Testing the largest local energy for a quadratic-plus-quartic potential on the line

(a) A particle on the line has H = −d²/dx² + V with V = x⁴ + 2x² (ħ²/2m = 1). E₀ is its lowest energy. The ground state has no node, so work among even states. By symmetry all formulas are written for x > 0. Let φ > 0 have −φ′/φ = W, where W = 3x/2 − 4x². Prove or refute the claim E₀ ≤ sup Hφ/φ.
(b) A particle on the line has H = −d²/dx² + V with V = x⁴ + 2x² (ħ²/2m = 1). E₀ is its lowest energy among odd states. Writing ψ = xf(|x|) makes f a radial function in 3 dimensions, with ∇²f = f″ + 2f′/x and weight x². Below, x stands for |x|. Let φ > 0 stand for f and have −φ′/φ = W, where W = x − 3x²/2. Prove or refute the claim E₀ ≤ sup Hφ/φ.

Bounds are rounded outwards (lower ones down, upper ones up). Gaps and percentages come from the rounded numbers as printed.

(a) The local energy is U = Hφ/φ = V + W′ − W². Here
  W′ = 3/2 − 8x and W² = 16x⁴ − 12x³ + 9x²/4
  U = −15x⁴ + 12x³ − x²/4 − 8x + 3/2
  3/2 − U = 15x⁴ − 12x³ + x²/4 + 8x = x(x − 1)²(15x + 8) + 10x³ + 5x²/4 ≥ 0
so sup U ≤ 3/2 = 1.5. That would bound E₀ if φ were a trial state, but it is not normalizable.

The other half of Barta's inequality, E₀ ≥ inf U, holds for any other W too, and needs no decay. With W = bx² + ax, U = (1 − b²)x⁴ − 2abx³ + (2 − a²)x² + 2bx + a, and inf U is largest near a = 1.61 and b = 0.213. For W = x²/5 + 8x/5,
  W′ = 2x/5 + 8/5 and W² = x⁴/25 + 16x³/25 + 64x²/25
  U = 24x⁴/25 − 16x³/25 − 14x²/25 + 2x/5 + 8/5
  U − 8/5 = 24x⁴/25 − 16x³/25 − 14x²/25 + 2x/5 = x(x − 2/3)²(24x/25 + 71/150) + (1/6)x(x − 16/15)² ≥ 0
so E₀ ≥ 8/5 = 1.6. That exceeds 3/2, so the claim is false.

Upper bound. The state ψ = e^(−ax²/2) has ⟨xⁿ⁺²⟩/⟨xⁿ⟩ = (n + 1)/(2a), and kinetic energy a/2. So ⟨H⟩ = a/2 + 3/(4a²) + 1/a, which has a minimum near a = 1.89, and a = 2 gives E₀ ≤ 1 + 3/16 + 1/2 = 27/16 < 1.688.

So 1.600 ≤ E₀ ≤ 1.688, a gap of 5.2% of the zero-point energy. Numerically (uncertified) E₀ ≈ 1.6778. On the same scale the lower bound misses it by 4.6%, and the upper by 0.61%.

(b) The local energy is U = Hφ/φ = V + div W − W², where div W = W′ + 2W/x. Here
  div W = 3 − 6x and W² = 9x⁴/4 − 3x³ + x²
  U = −5x⁴/4 + 3x³ + x² − 6x + 3
  3 − U = 5x⁴/4 − 3x³ − x² + 6x = x(x − 2)²(5x/4 + 3/2) + x³/2 ≥ 0
so sup U ≤ 3. That would bound E₀ if φ were a trial state, but it is not normalizable.

With W = ax, U = x⁴ + (2 − a²)x² + 3a, and inf U is largest near a = 1.89. For W = 2x,
  div W = 6 and W² = 4x²
  U = x⁴ − 2x² + 6
  U − 5 = x⁴ − 2x² + 1 = (x² − 1)² ≥ 0
so E₀ ≥ 5. That exceeds 3, so the claim is false.

Upper bound. The state f = e^(−ax²/2) has ⟨xⁿ⁺²⟩/⟨xⁿ⟩ = (n + 3)/(2a), and kinetic energy 3a/2. So ⟨H⟩ = 3a/2 + 15/(4a²) + 3/a, which has a minimum near a = 2.09, and a = 2 gives E₀ ≤ 3 + 15/16 + 3/2 = 87/16 < 5.44.

So 5.00 ≤ E₀ ≤ 5.44, a gap of 8.1% of the height above the bottom of the well. Numerically (uncertified) E₀ ≈ 5.410. On the same scale the lower bound misses it by 7.6%, and the upper by 0.55%.